Raising a lower bound a few operators at a time: 8 electrons in 6 orbitals of methanesulfenic acid with its C–S bond stretched to 2.15 Å, in a state of higher spin

Methanesulfenic acid (CH₄OS, SMILES CSO), with its C–S bond stretched from 1.82 to 2.15 Å. Bond lengths in Å: C–H6 1.09. We keep 8 electrons in 6 localized RHF/def2-SVP orbitals, and freeze the other 26. Filled in the mean field: 1 = s(S), 2 = σ(C–H6), 3 = σ(C–S), 4 = p(S). Empty: 5 = σ*(C–S), 6 = σ*(C–H6).

Let a_p and b_p remove an up and a down electron from orbital p, and E_pq = a_p†a_q + b_p†b_q. Then H = Σ h_pq E_pq + ½ Σ (pq|rs) (E_pq E_rs − δ_qr E_ps) is defined by these rounded integrals, with h_pq = h_qp and (pq|rs) = (qp|rs) = (rs|pq). Any others are set to zero. That can drop small repulsion integrals, apart from their mean field, which we add to h. With that and the rounding, this H is only a model of the active space. Energies are in millihartree.
h11 = −3221, h22 = −2869, h33 = −3122, h44 = −2832, h55 = −2662, h66 = −1977, h12 = −1, h13 = −229, h14 = −16, h15 = 138, h23 = −90, h24 = −14, h25 = −105, h26 = −198, h34 = −19, h35 = 113, h36 = −36, h46 = 12, h56 = −24
(11|11) = 570, (11|22) = 190, (11|33) = 357, (11|44) = 473, (11|55) = 349, (11|66) = 189, (22|22) = 702, (22|33) = 348, (22|44) = 206, (22|55) = 380, (22|66) = 634, (33|33) = 508, (33|44) = 366, (33|55) = 462, (33|66) = 346, (44|44) = 481, (44|55) = 343, (44|66) = 204, (55|55) = 470, (55|66) = 381, (66|66) = 628
(13|13) = 32, (14|14) = 97, (15|15) = 42, (23|23) = 15, (25|25) = 22, (26|26) = 151, (34|34) = 22, (35|35) = 131, (36|36) = 13, (45|45) = 16, (56|56) = 20
(11|13) = −12, (11|15) = 25, (11|25) = 14, (11|26) = 19, (11|35) = −106, (11|46) = −12, (22|13) = 12, (22|14) = 8, (22|15) = −32, (22|24) = −8, (22|34) = 10, (22|35) = 117, (22|36) = 24, (22|46) = 11, (33|13) = 46, (33|15) = −51, (33|23) = 22, (33|25) = 24, (33|26) = 66, (33|35) = 12, (44|13) = 17, (44|15) = −10, (44|25) = 14, (44|26) = 19, (44|35) = −90, (44|46) = −11, (55|13) = 24, (55|15) = −35, (55|23) = 16, (55|25) = 16, (55|26) = 85, (55|35) = 46, (66|13) = 12, (66|15) = −32, (66|26) = −8, (66|35) = 118, (66|36) = 18, (66|46) = 12
(13|15) = −35, (13|35) = −10, (14|34) = 18, (14|45) = −15, (15|26) = −8, (23|25) = 17, (23|26) = 11, (23|36) = 9, (23|56) = 13, (25|36) = 12, (25|56) = 17, (26|35) = 42, (26|36) = −8, (34|45) = −17, (36|56) = 15

Here we take a higher spin than the mean field has, and keep the same orbitals and geometry.

E₀ is the lowest energy of this finite-basis H for N↑ = 5 up and N↓ = 3 down electrons. Write u_p = a_p†a_p and d_p = b_p†b_p for the occupations. ⟨H⟩ is linear in the moments, the expectation values of normal-ordered products, which make up the reduced density matrices (RDMs). As H is real, we can take the state to be real, so that a product and its adjoint have the same moment. Minimizing ⟨H⟩ over all values of the moments that meet a chosen set of necessary conditions is a semidefinite program, and gives a lower bound (the variational 2-RDM method, or bootstrap).

The N-representability conditions that we impose are:
- Sum rules: ⟨(N↑ − 5)X⟩ = ⟨(N↓ − 3)X⟩ = 0, where X is 1, a_p†a_q or b_p†b_q.
- Box bounds: a product of occupations has a moment between 0 and 1, and any other moment is within ±0.5.
- ⟨A†A⟩ ≥ 0 for each single operator A that is a product of one or two creators or annihilators.
- The square O†O has ⟨O†O⟩ ≥ 0 for every real combination O of the operators in a chosen basis, so that their moment matrix ⟨A†B⟩ is positive semidefinite. It has a block for each way of changing N↑ and N↓: a†a (with b†b and 1), a†b, b†a, aa, ba, bb, a†a†, a†b†, b†b†, a, b, a† and b†. Complete blocks give the P (pair), Q (hole pair) and G (particle–hole) conditions.

This H is small enough to diagonalize, so we do that first. To make a trial state, we take the main kets of the exact lowest state, and optimize and round their amplitudes. This trial state, which we don't normalize, gives an upper bound. In its kets, pq creates the singlet pair a_p†b_q† + a_q†b_p†, pp creates a_p†b_p†, and a lone p creates a_p†.
ψ = 500|11 22 33 4 5⟩ − 134|11 22 55 3 4⟩ + 67|11 22 44 3 5⟩ − 43|11 33 44 2 5⟩ − 43|11 33 66 4 5⟩ + 39|22 33 55 1 4⟩ − 28|11 26 33 4 5⟩ + 23|11 22 33 4 6⟩ − 23|22 33 44 1 5⟩ − 14|11 25 33 4 6⟩ + 13|11 55 66 3 4⟩ − 7|11 23 55 4 6⟩ + 5|11 22 33 5 6⟩ + 5|11 33 55 2 4⟩ − 5|11 44 66 3 5⟩ − 4|11 22 56 3 4⟩ − 4|11 22 66 3 4⟩ − 4|11 33 44 5 6⟩ − 4|22 44 55 1 3⟩ − 4|33 55 66 1 4⟩ − 3|11 22 35 4 6⟩ − 3|11 22 66 4 5⟩ − 3|11 23 66 4 5⟩ + 2|11 22 55 3 6⟩ + 2|33 44 66 1 5⟩ + |11 33 55 4 6⟩ − |11 44 56 2 3⟩ + |11 55 66 2 4⟩ + |22 33 56 1 4⟩ + |26 33 44 1 5⟩
Its energy is U ≈ −14225.221, and its correlation energy, counted from the determinant of its most occupied natural orbitals, is 15.5. The orbitals hold 1.99, 1.97, 1.92, 1.02, 1.07 and 0.02 electrons, each rounded separately. By the gap we mean U minus the lower bound, and by a gain or loss a rise or fall of the lower bound. We also solve with complete blocks beforehand, and use that bound and E₀ to judge our progress and decide when to stop.

We start with the operators that come nearest to annihilating ψ, those whose ⟨A†A⟩ in ψ is under 0.2 times its average over all states with this number and spin:
Block a†a: all but the constant, u1, u2, u3, u4, u5, a6†a1, a6†a2, a6†a3, a6†a4, a6†a5, d1, d2, b3†b1, b3†b2, d3, b3†b5, b4†b1, b4†b2, b4†b3, b4†b5, b5†b1, b5†b2, b5†b3, b6†b1, b6†b2, b6†b3 and b6†b5
Block a†b: all but a6†b1, a6†b2, a6†b3, a6†b4 and a6†b5
Block b†a: all but b4†a1, b4†a2, b4†a3, b4†a4, b4†a5, b5†a1, b5†a2, b5†a3, b5†a4, b5†a5, b6†a1, b6†a2, b6†a3, b6†a4 and b6†a5
Block aa: a6a1, a6a2, a6a3, a6a4, a6a5
Block ba: all but b1a1, b2a1, b3a1, b1a2, b2a2, b3a2, b1a3, b2a3, b3a3, b1a4, b2a4, b3a4, b1a5, b2a5 and b3a5
Block bb: all but b2b1, b3b1, b5b1, b3b2 and b5b2
Block a†b†: all but a6†b3†, a6†b4†, a6†b5† and a6†b6†
Block b†b†: all but b3†b4†, b3†b6†, b4†b5†, b4†b6† and b5†b6†
Block a: a6
Block b: b4, b5, b6
Block a†: all but a6†
Block b†: b1†, b2†, b3†
The bound is then −14859.

At each step we look for single operators or small groups that would rule out the current minimizer, and shortlist them, mainly by cheap estimates that use ψ. We try each candidate by solving again, and keep the one that raises the bound most per operator. Those that we show or work through are picked afterwards: the winner, and a sample that favours large gains and violations. Choices are made before rounding, and ties or very near ties are broken arbitrarily. Gains, losses and computed bounds follow from the rounded gaps, so a very small gain or loss shows as zero. Moments, matrix entries, weights and other diagnostics are each rounded from unrounded values, so they can disagree in the last digits, or show as zero when small. Numbers are computed in floating point unless they are called proved. Proved bounds are rounded outwards, and the windows between them come from the printed numbers, as do percentages. By the minimizer we mean the optimal moments, taken near their analytic centre if they aren't unique.

The dual solution is a certificate: it writes ⟨H⟩ as the bound plus nonnegative terms, such as weighted squares. A term's slack is its value in ψ, so the slacks add up to the gap and show where the bound, or ψ, falls short. In a tight certificate, an operator's square can therefore have a large weight only if the operator nearly annihilates ψ. A certificate's split into squares isn't unique, so squares that we quote in different places can come from different splits. In tables, O combines the new operators, and perhaps some already in the basis, so that its square has a negative average at the minimizer.

Step 1. The gap is 634. We try 31 candidates, and show 6.
Slack in each block or other part of the certificate, leaving out any that rounds to zero: box bounds 572, single operators 38, a†a 10, a†b 1, b†a 1, ba 5, bb 1, a†b† 4, b†b† 2.
The off-diagonal moments that lower the minimizer's energy most, relative to ψ, are ⟨b1†b3⟩ = 0.31 (0.02 in ψ; coefficient −458 in ⟨H⟩, counting every term with this moment), ⟨a2†b2†b6a6⟩ = −0.5 (−0.08 in ψ; coefficient 302 in ⟨H⟩), ⟨u5b2†b6⟩ = −0.5 (−0.05 in ψ; coefficient 170 in ⟨H⟩) and ⟨u5a2†a6⟩ = −0.5 (−0.02 in ψ; coefficient 136 in ⟨H⟩).
add | O | ⟨O†O⟩ | in ψ | gain
u2 | u2 + 0.7 a4†a6 + 0.7 b2†b6 + 0.7 b3†b6 − 0.6 d4 | −1.9 | 0.88 | 209
b6†b5 | b2†b3 − b6†b5 | −1.0 | 0.12 | 29
a6†b2 | a3†b6 − a4†b2 + a6†b2 + a6†b6 | −2.0 | 0.85 | 299
a6†b3 | a6†b3 − 0.8 a3†b6 − 0.8 a5†b6 | −1.5 | 0.89 | 162
b3a2 | b3a2 + 0.8 b5a6 − 0.8 b6a6 | −1.5 | 0.89 | 191
a6†b6† | a6†b6† + 0.8 a2†b2† − 0.8 a2†b3† + 0.8 a3†b3† + 0.8 a5†b3† | −2.2 | 0.83 | 287
We keep a6†b2, which moves an electron from σ(C–H6) to σ*(C–H6) and flips its spin.

Step 2. The gap is 335. We try 30 candidates, and show 11.
Slack by part: box bounds 276, single operators 35, a†a 5, a†b 6, b†a 1, ba 7, bb 1, a†b† 2, b†b† 2.
Terms with most slack, taking at most one from each block: 242(0.5 + ⟨d2b3†b5⟩) has 63; 84(0.5 + ⟨a2†b3†b5a6⟩) has 41; 76(0.5 − ⟨d3b1†b5⟩) has 33.
(a) The minimizer has ⟨a2†b3†b6a6⟩ = 0.5 (0.00 in ψ; coefficient −16 in ⟨H⟩), ⟨u2d3⟩ = 0.14 (0.91 in ψ), ⟨u2b3†b6⟩ = −0.49 (−0.01 in ψ; coefficient 48 in ⟨H⟩), ⟨u2d6⟩ = 0.01, ⟨u6d6⟩ = 0.02 and ⟨d6a2†a6⟩ = 0.02. For O = b3a2 + 0.8 b6a2 − 0.8 b6a6,
⟨O†O⟩ = ⟨u2d3⟩ + 0.64⟨u2d6⟩ + 0.64⟨u6d6⟩ + 1.6⟨u2b3†b6⟩ − 1.6⟨a2†b3†b6a6⟩ − 1.28⟨d6a2†a6⟩ = 0.14 + 0.01 + 0.01 − 0.78 − 0.80 − 0.03 = −1.45, against 0.89 in ψ.
Adding b3a2 would constrain ⟨a2†b3†b5a6⟩, ⟨a2†b3†b6a6⟩ and ⟨u2b3†b4⟩, whose box-bound terms have slack 41 + 8 + 0 = 49. It gains 152.
(b) The minimizer has ⟨d3⟩ = 0.14 (0.92 in ψ), ⟨d3b2†b5⟩ = −0.5 (0.01 in ψ; coefficient 48 in ⟨H⟩), ⟨a2†b3†b5a6⟩ = −0.5 (−0.01 in ψ; coefficient 84 in ⟨H⟩), ⟨u6⟩ = 0.04, ⟨u2u6⟩ = 0.02, ⟨d2d3⟩ = 0.10, ⟨d3d5⟩ = 0.01 and ⟨a2†b3†b2a6⟩ = 0.01. For O = b5†b3 + 0.8 a2†a6 − 0.8 b2†b3,
⟨O†O⟩ = [⟨d3⟩ − ⟨d3d5⟩] + 0.64[⟨u6⟩ − ⟨u2u6⟩] + 0.64[⟨d3⟩ − ⟨d2d3⟩] + 1.6⟨a2†b3†b5a6⟩ + 1.6⟨d3b2†b5⟩ − 1.28⟨a2†b3†b2a6⟩ = 0.13 + 0.01 + 0.03 − 0.80 − 0.80 − 0.01 = −1.44, against 0.92 in ψ.
Adding b5†b3 would constrain ⟨a2†b3†b5a6⟩, ⟨d3b1†b5⟩, ⟨b2†b3†b6b5⟩ and ⟨d3b2†b5⟩, whose box-bound terms have slack 41 + 33 + 30 + 1 = 105. It gains 199.
(c) The minimizer has ⟨a3†b3†b6a6⟩ = −0.5 (−0.01 in ψ; coefficient 26 in ⟨H⟩), ⟨u3u6⟩ = 0.04 and ⟨d3d6⟩ = 0.01. For O = a3†a6 + 0.9 b6†b3,
⟨O†O⟩ = [⟨u6⟩ − ⟨u3u6⟩] + 0.81[⟨d3⟩ − ⟨d3d6⟩] + 1.8⟨a3†b3†b6a6⟩ = 0.00 + 0.11 − 0.90 = −0.79, against 0.73 in ψ.
Adding b6†b3 would constrain ⟨b2†b3†b6b5⟩, ⟨a5†b3†b6a6⟩, ⟨a3†b3†b6a6⟩ and ⟨a2†b3†b6a6⟩, whose box-bound terms have slack 30 + 15 + 13 + 8 = 66. It gains 74.
Gains from other candidates: u4 → 74; u5 → 75; b3†b5 → 30; b6†b5 → 29; a6†b3 → 84; b3a3 → 112; b5b2 → 29; b1 and b2 → 24.
We keep b5†b3, which moves an electron from σ(C–S) to σ*(C–S). To see why d5 and b5†b3 go together, note that d5|11 22 55 3 4⟩ = b5†b3|11 22 33 4 5⟩. These kets have amplitudes −134 and 500 in ψ, so they cancel in d5 + 0.27 b5†b3. Its square averages to 0.0076 in ψ, against 0.072 for d5 alone. The new certificate has b5†b3 in the square of d5 + 0.45 b5†b3 + 0.44 a3†a5 + 0.35 a2†a6 + …, with weight 269, and its cross terms with b5†b3 supply all of the coefficient 84 of ⟨a2†b3†b5a6⟩ in ⟨H⟩.

Step 3. The gap is 135.7. We try 31 candidates, and show 10.
Slack by part: box bounds 100, a†a 17, a†b 9, b†a 2, ba 2, bb 1, a†b† 2, b†b† 3.
Terms with most slack: 58(0.5 − ⟨b2†b5†b6b3⟩) has 30; 30(0.5 + ⟨a5†b3†b6a6⟩) has 15; 26(0.5 + ⟨a3†b3†b6a6⟩) has 13.
Off the diagonal, the energy is lowered most by ⟨b1†b3⟩ = 0.11 (0.02 in ψ; coefficient −458 in ⟨H⟩), ⟨b2†b5†b6b3⟩ = 0.5 (−0.01 in ψ; coefficient −58 in ⟨H⟩) and ⟨d3b2†b6⟩ = −0.22 (−0.05 in ψ; coefficient 114 in ⟨H⟩).
The minimizer has ⟨b2†b5†b6b3⟩ = 0.5 (−0.01 in ψ; coefficient −58 in ⟨H⟩), ⟨d5⟩ = 0.07, ⟨d6⟩ = 0.04, ⟨d2d6⟩ = 0.00 and ⟨d3d5⟩ = 0.02. For O = b2†b6 + b3†b5,
⟨O†O⟩ = [⟨d6⟩ − ⟨d2d6⟩] + [⟨d5⟩ − ⟨d3d5⟩] − 2⟨b2†b5†b6b3⟩ = 0.04 + 0.05 − 1.00 = −0.91, against 0.10 in ψ.
Adding b3†b5 would constrain ⟨b2†b5†b6b3⟩, whose box-bound term has slack 30. It gains 35.8.
Other candidates:
add | O | ⟨O†O⟩ | in ψ | gain
a6†a5 | b3†b6 + 0.4 a6†a5 | −0.22 | 0.15 | 11.5
b6†b3 | a2†a6 − a3†a6 − 0.8 b6†b3 | −1.1 | 0.58 | 35.1
a6†b3 | a3†b6 + a5†b6 − 0.9 a6†b3 | −1.2 | 0.71 | 38.2
b6†a2, b6†a3, b6†a5 | b3†a6 − 0.4 b6†a5 + 0.3 b6†a2 − 0.3 b6†a3 | −0.65 | 0.33 | 32.1
b3a2, b3a5 | b6a6 − 0.4 b3a2 + 0.4 b3a5 | −0.53 | 0.29 | 28.0
b3a5 | b6a6 + 0.5 b3a5 | −0.29 | 0.23 | 15.0
b5b2 | b5b2 − b6b3 | −0.94 | 0.11 | 27.7
a6†b6† | a3†b3† + a5†b3† + 0.8 a6†b6† | −1.0 | 0.61 | 41.2
b3†b6† | b2†b5† − 0.8 b3†b6† | −0.65 | 0.091 | 31.4
We keep a6†b6†, which puts a pair into σ*(C–H6). Note that a2†b2†|11 33 66 4 5⟩ = a6†b6†|11 22 33 4 5⟩. These kets have amplitudes −43 and 500 in ψ, so they cancel in a2†b2† + 0.086 a6†b6†. Its square averages to 0.00012 in ψ, against 0.0074 for a2†b2† alone. The new certificate has a6†b6† in the square of a2†b2† − 0.49 a2†b6† + 0.18 a6†b6† + 0.16 a5†b3† + …, with weight 513, and its cross terms with a6†b6† supply all of the coefficient 30 of ⟨a5†b3†b6a6⟩ in ⟨H⟩.

Step 4. The gap is 94.5. We try 29 candidates, and show 13.
Slack by part: box bounds 65, a†a 15, a†b 4, b†a 2, ba 2, bb 1, a†b† 3, b†b† 3.
Terms with most slack: 58(0.5 − ⟨b2†b5†b6b3⟩) has 30; 44(0.5 − ⟨d1b2†b4⟩) has 19.
(a) The minimizer has ⟨u5b2†b4⟩ = 0.50 (0.08 in ψ; coefficient 0 in ⟨H⟩), ⟨d2d4⟩ = 0.21 (0.02 in ψ), ⟨u5⟩ = 0.98 and ⟨d4⟩ = 0.26. For O = b2†b4 − 0.4 u5,
⟨O†O⟩ = [⟨d4⟩ − ⟨d2d4⟩] + 0.16⟨u5⟩ − 0.8⟨u5b2†b4⟩ = 0.05 + 0.16 − 0.40 = −0.19, against 0.10 in ψ.
Adding u5 gains 29.0.
(b) The minimizer has ⟨b1†b2†b6b5⟩ = 0.5 (0.00 in ψ; coefficient −16 in ⟨H⟩) and ⟨b2†b4⟩ = 0.50 (0.08 in ψ; coefficient −28 in ⟨H⟩). For A = b1†b5, B = b6†b2 and C = b6†b4,
⟨A†A⟩ = ⟨d5⟩ − ⟨d1d5⟩ = 0.01
⟨A†B⟩ = ⟨b1†b2†b6b5⟩ = 0.5, ⟨B†B⟩ = ⟨d2⟩ − ⟨d2d6⟩ = 0.94
⟨A†C⟩ = ⟨b1†b4†b6b5⟩ = 0.00, ⟨B†C⟩ = ⟨b2†b4⟩ − ⟨d6b2†b4⟩ = 0.50, ⟨C†C⟩ = ⟨d4⟩ − ⟨d4d6⟩ = 0.23
So O = A − 0.6B + 0.6C has ⟨O†O⟩ = −0.53, against 0.31 in ψ.
Adding b6†b2 would constrain ⟨b2†b5†b6b3⟩ and ⟨b1†b2†b6b5⟩, whose box-bound terms have slack 30 + 8 = 38. It gains 36.0.
Gains from other candidates: u1 → 28.8; u3 → 28.8; d2 → 29.5; b3†b2 → 30.5; d3, b3†b5 and b5†b1 → 82.5; b3†b5 → 34.8; b6†b5 → 28.4; b5b2 → 28.4; a6†b5† → 9.0; b3†b6† → 30.4; b5†b6† → 8.6.
We keep b6†b2, which moves an electron from σ(C–H6) to σ*(C–H6).

Step 5. The gap is 58.5. We try 29 candidates.
As a check, we then solve for each operator not yet in block a†a, with these gains: the constant → 18.1; u1 → 18.0; u2 → 18.5; u3 → 18.0; u4 → 17.3; u5 → 18.2; a6†a1 → 0.0; a6†a2 → 9.2; a6†a3 → 0.0; a6†a4 → 0.2; a6†a5 → 0.3; d1 → 17.2; d2 → 18.1; b3†b1 → 1.5; b3†b2 → 8.3; d3 → 17.7; b3†b5 → 14.3; b4†b1 → 5.3; b4†b2 → 4.0; b4†b3 → 7.3; b4†b5 → 0.1; b5†b1 → 14.5; b5†b2 → 5.4; b6†b1 → 0.2; b6†b3 → 1.8; b6†b5 → 7.1.
And for each not yet in block ba: b1a1 → 0.0; b2a1 → 0.0; b3a1 → 0.0; b1a2 → 7.3; b2a2 → 1.3; b3a2 → 3.1; b1a3 → 0.0; b2a3 → 0.1; b3a3 → 0.1; b1a4 → 0.0; b2a4 → 0.0; b3a4 → 0.0; b1a5 → 0.2; b2a5 → 0.6; b3a5 → 1.1.
The best of these is also the best of our candidates. We keep u2, which counts the up electrons in σ(C–H6).

Step 6. The gap is 40.0. We try 30 candidates, and show 12.
Terms with most slack: the square of d5 + 0.57 a2†a6 + 0.44 b2†b6 + 0.41 b5†b3 + … with weight 245 has 15; 16(0.5 − ⟨a2†b1†b5a6⟩) has 8.
(a) The minimizer has ⟨b2†b5†b6b3⟩ = 0.5 (−0.01 in ψ; coefficient −58 in ⟨H⟩), ⟨d5⟩ = 0.05, ⟨d6⟩ = 0.01, ⟨d2d6⟩ = 0.00 and ⟨d3d5⟩ = 0.02. For O = b2†b6 + b3†b5,
⟨O†O⟩ = [⟨d6⟩ − ⟨d2d6⟩] + [⟨d5⟩ − ⟨d3d5⟩] − 2⟨b2†b5†b6b3⟩ = 0.01 + 0.03 − 1.00 = −0.96, against 0.10 in ψ.
Adding b3†b5 gains 24.3.
(b) The minimizer has ⟨a2†b1†b5a6⟩ = 0.5 (0.00 in ψ; coefficient −16 in ⟨H⟩), ⟨u2⟩ = 0.99, ⟨u6⟩ = 0.04, ⟨d1⟩ = 0.97, ⟨u2d1⟩ = 0.96 and ⟨u6d5⟩ = 0.01. For O = a2†b1† − 0.4 a6†b5†,
⟨O†O⟩ = [1 − ⟨u2⟩ − ⟨d1⟩ + ⟨u2d1⟩] + 0.16[1 − ⟨u6⟩ − ⟨d5⟩ + ⟨u6d5⟩] − 0.8⟨a2†b1†b5a6⟩ = 0.00 + 0.15 − 0.40 = −0.25, against 0.15 in ψ.
Adding a6†b5† gains 8.7.
(c) The minimizer has ⟨d2d5⟩ = 0.04 and ⟨d3d6⟩ = 0.00. For O = b5b2 − b6b3,
⟨O†O⟩ = ⟨d2d5⟩ + ⟨d3d6⟩ − 2⟨b2†b5†b6b3⟩ = 0.04 + 0.00 − 1.00 = −0.96, against 0.11 in ψ.
Adding b5b2 gains 15.0.
Gains from other candidates: a6†a2 → 10.4; b3†b2 → 17.0; b6†b5 → 14.7; a6†b1 → 7.5; b5†a2 → 7.7; b1a2 → 7.1; b2a2, b1a5 and b3a5 → 1.0; b1a5, b2a5 and b3a5 → 1.3; b1a5 and b3a5 → 0.9.
We keep b3†b5, which moves an electron from σ*(C–S) to σ(C–S). Note that b3†b5|11 22 55 3 4⟩ = u2|11 22 33 4 5⟩. These kets have amplitudes −134 and 500 in ψ, so they cancel in b3†b5 + 0.27 u2. Its square averages to 0.0078 in ψ, against 0.065 for b3†b5 alone. The new certificate has b3†b5 in the square of b3†b5 + 0.34 a3†a5 − 0.33 d4 + 0.27 u2 + …, with weight 311.

Step 7. The gap is 15.66. We try 29 candidates.
Off the diagonal, the energy is lowered most by ⟨b1†b3⟩ = 0.043 (0.024 in ψ; coefficient −458 in ⟨H⟩), ⟨a2†b1†b5a6⟩ = 0.5 (0.00 in ψ; coefficient −16 in ⟨H⟩), ⟨a2†b2†b6a6⟩ = −0.098 (−0.085 in ψ; coefficient 302 in ⟨H⟩) and ⟨b2†b5⟩ = 0.018 (0.008 in ψ; coefficient −210 in ⟨H⟩).
As a check, we then solve for each operator not yet in block a†a, with these gains: the constant → 0.18; u1 → 0.18; u3 → 0.15; u4 → 0.15; u5 → 0.18; a6†a1 → 0.00; a6†a2 → 9.06; a6†a3 → 0.02; a6†a4 → 0.01; a6†a5 → 0.37; d1 → 0.93; d2 → 0.27; b3†b1 → 0.78; b3†b2 → 0.50; d3 → 0.26; b4†b1 → 0.04; b4†b2 → 0.21; b4†b3 → 0.20; b4†b5 → 0.17; b5†b1 → 9.32; b5†b2 → 0.62; b6†b1 → 0.03; b6†b3 → 0.32; b6†b5 → 0.33.
And for each not yet in block ba: b1a1 → 0.00; b2a1 → 0.00; b3a1 → 0.01; b1a2 → 6.70; b2a2 → 0.18; b3a2 → 0.33; b1a3 → 0.00; b2a3 → 0.00; b3a3 → 0.18; b1a4 → 0.00; b2a4 → 0.00; b3a4 → 0.00; b1a5 → 0.01; b2a5 → 0.08; b3a5 → 0.54.
The best of these is also the best of our candidates. We keep b5†b1, which moves an electron from s(S) to σ*(C–S).

If a square averages to −v at the minimizer, forcing it up to zero should raise the bound by about kv²/2, where k is its stiffness. A new operator often gains more than that, since it allows other squares too. One extra solve gives the stiffness of every square: 1/k = gᵀ(∇²Φ)⁻¹g, where g is the gradient of that average with respect to the independent moments, and Φ = −μ Σ log det is the interior-point solver's barrier, summed over the blocks and scalar inequalities, at the central path's point with μ = gap/200. These estimates can be a poor guide, so we leave them out at steps where box bounds account for much of the gap.

Step 8. The gap is 6.34. We try 30 candidates, and show 7.
Slack by part: a†a 2.8, a†b 0.6, b†a 0.3, ba 0.3, bb 0.3, a†b† 0.9, b†b† 1.1.
Terms with most slack: the square of a2†a6 + 0.55 b3†b5 + 0.36 b2†b6 − 0.31 d4 + … with weight 301 has 1.2; the square of b1†b4† + 0.64 b2†b5† + 0.34 b2†b3† + 0.28 b1†b5† + … with weight 140 has 0.8.
The minimizer has ⟨u6⟩ = 0.021 (0.012 in ψ) and ⟨b1†b3⟩ = 0.040 (0.024 in ψ; coefficient −458 in ⟨H⟩). For A = a6†b2†, B = a5†b2†, C = a6†b1† and D = a6†b3†,
⟨A†A⟩ = 1 − ⟨u6⟩ − ⟨d2⟩ + ⟨u6d2⟩ = 0.006
⟨A†B⟩ = −⟨a5†a6⟩ + ⟨d2a5†a6⟩ = −0.0008, ⟨B†B⟩ = 1 − ⟨u5⟩ − ⟨d2⟩ + ⟨u5d2⟩ = 0.005
⟨A†C⟩ = −⟨b1†b2⟩ + ⟨u6b1†b2⟩ = 0.0057, ⟨B†C⟩ = ⟨a5†b2†b1a6⟩ = 0.0015, ⟨C†C⟩ = 1 − ⟨u6⟩ − ⟨d1⟩ + ⟨u6d1⟩ = 0.016
⟨A†D⟩ = −⟨b2†b3⟩ + ⟨u6b2†b3⟩ = −0.0228, ⟨B†D⟩ = ⟨a5†b2†b3a6⟩ = −0.0140, ⟨C†D⟩ = −⟨b1†b3⟩ + ⟨u6b1†b3⟩ = −0.0388, ⟨D†D⟩ = 1 − ⟨u6⟩ − ⟨d3⟩ + ⟨u6d3⟩ = 0.098
So O = A + 0.9B + 0.9C + 0.7D has ⟨O†O⟩ = −0.016, against 0.010 in ψ.
Adding a6†b3† would give the enlarged matrix the lowest eigenvalue −0.0084, whose eigenvector's square has stiffness 6900, which suggests a gain of 0.24. It gains 0.63.
Other candidates:
add | lowest eigenvector of the enlarged matrix | eigenvalue −v | eigenvector's square in ψ | k | kv²/2 | gain
a6†a2 | 0.8 b2†b6 − 0.3 b3†b6 + 0.3 b3†b5 + 0.1 a6†a2 + … | −0.0072 | 0.0020 | 180 | <0.01 | 1.25
d3 | 0.5 b2†b6 + 0.4 d3 + 0.4 b1†b3 + 0.3 a2†a6 + … | −0.0057 | 0.0037 | 8900 | 0.14 | 0.49
b6†b3, b6†b5 | 0.7 b6†b5 − 0.5 b2†b4 − 0.4 a2†a6 + 0.3 a5†a6 + … | −0.029 | 0.0056 | 25 | 0.01 | 1.16
a6†b3, a6†b5 | 0.6 a6†b5 − 0.5 a5†b6 + 0.4 a2†b6 + 0.2 a6†b3 + … | −0.025 | 0.0036 | 39 | 0.01 | 1.53
b3b1 | b5b3 − 0.2 b5b4 − 0.2 b4b3 + 0.08 b3b1 + … | −0.0044 | 0.0011 | 17000 | 0.16 | 0.51
b5b2 | 0.5 b6b4 − 0.5 b5b2 + 0.4 b4b3 + 0.3 b5b4 + … | −0.014 | 0.0031 | 49 | <0.01 | 0.40
We keep a6†a2, which moves an electron from σ(C–H6) to σ*(C–H6). Note that b2†b6|11 33 66 4 5⟩ = a6†a2|11 22 33 4 5⟩. These kets have amplitudes −43 and 500 in ψ, so they cancel in b2†b6 + 0.086 a6†a2. Its square averages to 0.0029 in ψ, against 0.010 for b2†b6 alone.

Step 9. The gap is 5.09. We try 29 candidates, and show 10.
add | eigenvector | −v | in ψ | k | kv²/2 | gain
u4 | 0.5 u2 − 0.5 d5 − 0.4 u4 + 0.4 d6 + … | −0.0013 | 0.00063 | 45000 | 0.04 | 0.25
a6†a5 | 0.8 b2†b5 + 0.3 b3†b6 − 0.2 b2†b6 + 0.07 a6†a5 + … | −0.0028 | 0.0037 | 18000 | 0.07 | 0.19
d1 | 0.5 b2†b6 + 0.4 u2 − 0.4 d1 − 0.3 d5 + … | −0.0036 | 0.00090 | 31000 | 0.20 | 0.65
b4†b3, b4†b5 | 0.6 b4†b5 + 0.6 b2†b6 − 0.4 a2†a6 + 0.2 b4†b3 + … | −0.035 | 0.0050 | 10 | 0.01 | 0.58
a6†b3, a6†b5 | 0.7 a6†b5 − 0.4 a5†b6 + 0.4 a2†b4 + 0.3 a2†b6 + … | −0.029 | 0.0038 | 47 | 0.02 | 1.16
b4†a2 | 0.8 b2†a2 + 0.3 b3†a6 − 0.3 b2†a6 + 0.1 b4†a2 + … | −0.0074 | 0.0047 | 1500 | 0.04 | 0.35
b2a2 | 0.8 b6a6 + 0.3 b6a2 + 0.2 b3a6 + 0.09 b2a2 + … | −0.0040 | 0.0036 | 18000 | 0.14 | 0.24
b3b2 | 0.6 b4b3 + 0.4 b5b4 − 0.4 b6b4 + 0.1 b3b2 + … | −0.0087 | 0.0041 | 910 | 0.03 | 0.36
a6†b4† | 0.9 a6†b2† − 0.3 a2†b3† − 0.2 a2†b1† + 0.1 a6†b4† + … | −0.013 | 0.0034 | 640 | 0.05 | 1.02
b4†b5† | 0.6 b1†b4† − 0.4 b2†b5† − 0.4 b1†b2† − 0.1 b4†b5† + … | −0.0050 | 0.0038 | 4600 | 0.06 | 0.20
We keep a6†b4†, which puts a pair into p(S) and σ*(C–H6). Note that a6†b2†|11 33 44 2 5⟩ = a6†b4†|11 22 33 4 5⟩. These kets have amplitudes −43 and 500 in ψ, so they cancel in a6†b2† + 0.086 a6†b4†. Its square averages to 0.0034 in ψ, against 0.0095 for a6†b2† alone.

Step 10. The gap is 4.07. We try 29 candidates, and show 13.
Slack by part: a†a 1.77, a†b 0.35, b†a 0.23, ba 0.30, bb 0.22, a†b† 0.61, b†b† 0.59.
Terms with most slack: the square of a3†a5 + 0.94 b3†b5 + 0.77 d5 − 0.56 d4 + … with weight 141 has 0.7; the square of b1†b4† + 0.61 b1†b5† + 0.48 b2†b5† + 0.27 b3†b5† + … with weight 109 has 0.44.
(a) The minimizer has ⟨b1†b3⟩ = 0.041 (0.024 in ψ; coefficient −458 in ⟨H⟩) and ⟨u6⟩ = 0.017 (0.012 in ψ). For A = a6†b1†, B = a5†b2† and C = a6†b3†,
⟨A†A⟩ = 1 − ⟨u6⟩ − ⟨d1⟩ + ⟨u6d1⟩ = 0.0153
⟨A†B⟩ = ⟨a5†b2†b1a6⟩ = 0.0016, ⟨B†B⟩ = 1 − ⟨u5⟩ − ⟨d2⟩ + ⟨u5d2⟩ = 0.0023
⟨A†C⟩ = −⟨b1†b3⟩ + ⟨u6b1†b3⟩ = −0.0397, ⟨B†C⟩ = ⟨a5†b2†b3a6⟩ = −0.0120, ⟨C†C⟩ = 1 − ⟨u6⟩ − ⟨d3⟩ + ⟨u6d3⟩ = 0.104
So O = A + 0.9B + 0.5C has ⟨O†O⟩ = −0.0045, against 0.0013 in ψ.
Adding a6†b3† would give eigenvalue −0.0067 and stiffness 6500, so we expect 0.15. It gains 0.52.
(b) The minimizer has ⟨a5†b5†b6a6⟩ = −0.007 (0.002 in ψ; coefficient 40 in ⟨H⟩) and ⟨a5†b3†b6a6⟩ = −0.033 (−0.007 in ψ; coefficient 30 in ⟨H⟩). For A = a5†b6, B = a6†b5 and C = a6†b3,
⟨A†A⟩ = ⟨d6⟩ − ⟨u5d6⟩ = 0.000
⟨A†B⟩ = −⟨a5†b5†b6a6⟩ = 0.007, ⟨B†B⟩ = ⟨d5⟩ − ⟨u6d5⟩ = 0.066
⟨A†C⟩ = −⟨a5†b3†b6a6⟩ = 0.033, ⟨B†C⟩ = ⟨b3†b5⟩ − ⟨u6b3†b5⟩ = −0.232, ⟨C†C⟩ = ⟨d3⟩ − ⟨u6d3⟩ = 0.88
So O = A − 0.8B − 0.2C has ⟨O†O⟩ = −0.021, against 0.0046 in ψ.
Adding a6†b3 and a6†b5 would give eigenvalue −0.023 and stiffness 2200, so we expect 0.58. They gain 1.24, and separately they gain 0.48 and 0.61.
(c) The minimizer has ⟨d2b1†b3⟩ = 0.0406 (0.024 in ψ; coefficient 24 in ⟨H⟩), ⟨d2⟩ = 0.9768 (0.982 in ψ), ⟨d1d2⟩ = 0.9667 and ⟨d2d3⟩ = 0.866. For O = b1†b2 + 0.4 b3†b2,
⟨O†O⟩ = [⟨d2⟩ − ⟨d1d2⟩] + 0.16[⟨d2⟩ − ⟨d2d3⟩] − 0.8⟨d2b1†b3⟩ = 0.0101 + 0.0177 − 0.0325 = −0.0047, against 0.00094 in ψ.
Adding b3†b2 would give eigenvalue −0.0075 and stiffness 1800, so we expect 0.05. It gains 0.58.
Gains from other candidates: d1 → 0.60; d2 → 0.28; b5†b2 → 0.39; a6†b5 → 0.61; b4†a2 → 0.12; b2a2 → 0.27; b2a2, b3a2 and b3a5 → 0.79; b3a5 → 0.31; b3†b4† → 0.51; b4†b5† → 0.52.
We keep a6†b3 and a6†b5.

Steps 11 to 18, showing only what we keep:
step | gap | add | O | ⟨O†O⟩ | in ψ | gain
11 | 2.827 | d1 | a2†a6 + 0.27 u2 − 0.23 d1 + 0.2 b2†b6 − 0.1 d5 + 0.1 b6†b2 | −0.00089 | 0.0010 | 0.625
12 | 2.202 | b3†b2 | b1†b2 + 0.3 b3†b2 | −0.0041 | 0.00013 | 0.527
13 | 1.675 | d2, b4†b2 | b3†b5 + 0.7 d2 − 0.41 u2 − 0.3 d4 + 0.08 b5†b3 + 0.07 b4†b2 | −0.0014 | 0.0037 | 0.514
14 | 1.161 | b5b1 | b5b3 − 0.3 b5b1 | −0.0022 | 0.0011 | 0.227
15 | 0.934 | a6†b1 | a6†b5 + 0.26 a6†b3 + 0.2 a2†b3 − 0.08 a6†b1 | −0.00074 | 0.00072 | 0.085
16 | 0.849 | b2b1, b3b2, b5b2 | b5b2 − 0.9 b6b4 + 0.3 b3b2 + 0.1 b2b1 | −0.0050 | 0.0018 | 0.181
17 | 0.668 | a6†a5 | b2†b5 − 0.2 a5†a3 + 0.1 b2†b3 − 0.1 d4 + 0.04 a6†a5 | −0.00032 | 0.00083 | 0.124
18 | 0.544 | b4†b3 | b2†b5 + 0.3 b2†b3 − 0.2 a5†a3 + 0.05 b6†b4 + 0.04 b4†b3 + 0.03 a6†a5 | −0.00016 | 0.00055 | 0.071

With 22 operators added, the bound is −14225.694 and the gap is 0.473. We stop here, because little is left to gain in this way.

To judge what completing one block would gain, we can add up kv²/2 over the negative eigenvectors that it would have at the last minimizer:
block | lowest eigenvalue | Σ kv²/2 | gain
a†a | −0.0012 | 0.024 | 0.185
a†b | −0.0011 | 0.007 | 0.030
b†a | −0.00028 | 0.001 | 0.002
aa | 0.0015 | 0 | 0.000
ba | −0.00067 | 0.007 | 0.025
bb | −0.00017 | 0.003 | 0.013
a†a† | −0.00017 | 0.003 | 0.025
a†b† | −0.00075 | 0.005 | 0.048
b†b† | −0.00058 | 0.016 | 0.042
Completing every block, which gives all of P, Q and G, would leave a gap of 0.213. Adding the T1 and T2 conditions as well, ⟨O†O + OO†⟩ ≥ 0 for every cubic O, would leave 0.094.

A cheaper search takes the candidate with the highest score per operator at each step, without trying the others. Let −v be the lowest eigenvalue that the candidate's block would have at the minimizer, and s the average in ψ of that eigenvector's square. From the same start, each score picks up to 13 operators, and stops sooner if it finds no candidate that fits. These are its picks, and the gap after each:
By the violation v: d3 → 425; b6†b3 → 363; a6†b2 → 198.8; b3†b5 → 81.2; b5†a2 → 46.2; b5†b2 → 33.9; b5†b3 → 19.34; b6†b5 → 17.03; a6†a2 → 11.69; d2 → 9.39; a6†b6† → 6.31; a6†b4† → 5.07; b5b1 → 3.84.
By the relative violation v/(v + s): b3†b2 → 605; d2 → 396; b3†b5 → 303; b3†b4† → 302; b4†b5† → 300; b5b1 → 300; b5†b2 → 235.7; a6†b6† → 64.3; a6†b2 → 60.2; b5b2 → 58.9; b3b1 → 58.8; a6†b4 → 58.7; a6†b4† → 57.6.
By their product v²/(v + s): d3 → 425; b3†b5 → 304; a6†b6† → 132.9; b5†b2 → 68.7; b5†a2 → 31.5; b5†b3 → 19.91; a6†a2 → 12.10; d2 → 9.36; a6†b4† → 7.44; a6†b3 and a6†b5 → 5.98; b5b1 → 4.58; a6†b2 → 3.44.
The search above left 1.675 after 13 operators.

The sum-of-squares certificate for the conditions that we chose, rounded to rational numbers and verified in exact arithmetic, proves E₀ ≥ −14225.694. These are some of its main squares:
weight | operator | slack
651 | a2†a6 + 0.53 b2†b6 + 0.1 a3†a2 + 0.09 b6†b2 + … | 0.039
323 | a2†b6 + 0.26 a2†b2 + 0.25 a6†b6 + 0.21 a1†b2 + … | 0.006
316 | b2†b5 + 0.38 a4†a3 − 0.26 a1†a3 + 0.23 b2†b3 + … | 0.051
300 | a2†b2† − 0.37 a6†b2† + 0.21 a1†b6† − 0.13 a1†b5† + … | 0.022
294 | b5b2 + 0.28 b6b3 + 0.25 b3b2 + 0.08 b6b5 + … | 0.013
175 | b2†b6 − 0.5 b1†b2 + 0.49 b3†b5 + 0.39 a3†a5 + … | 0.030
Since a2†a6 takes an electron from the nearly empty σ*(C–H6), it nearly annihilates ψ, and its square averages to only 0.0083 there.

With the trial state, we have proved −14225.694 ≤ E₀ ≤ −14225.220, a window of 0.474, or 3.1% of ψ's correlation energy. Our earlier diagonalization gave E₀ ≈ −14225.315, so the lower bound is off by 0.379 and the upper by 0.095.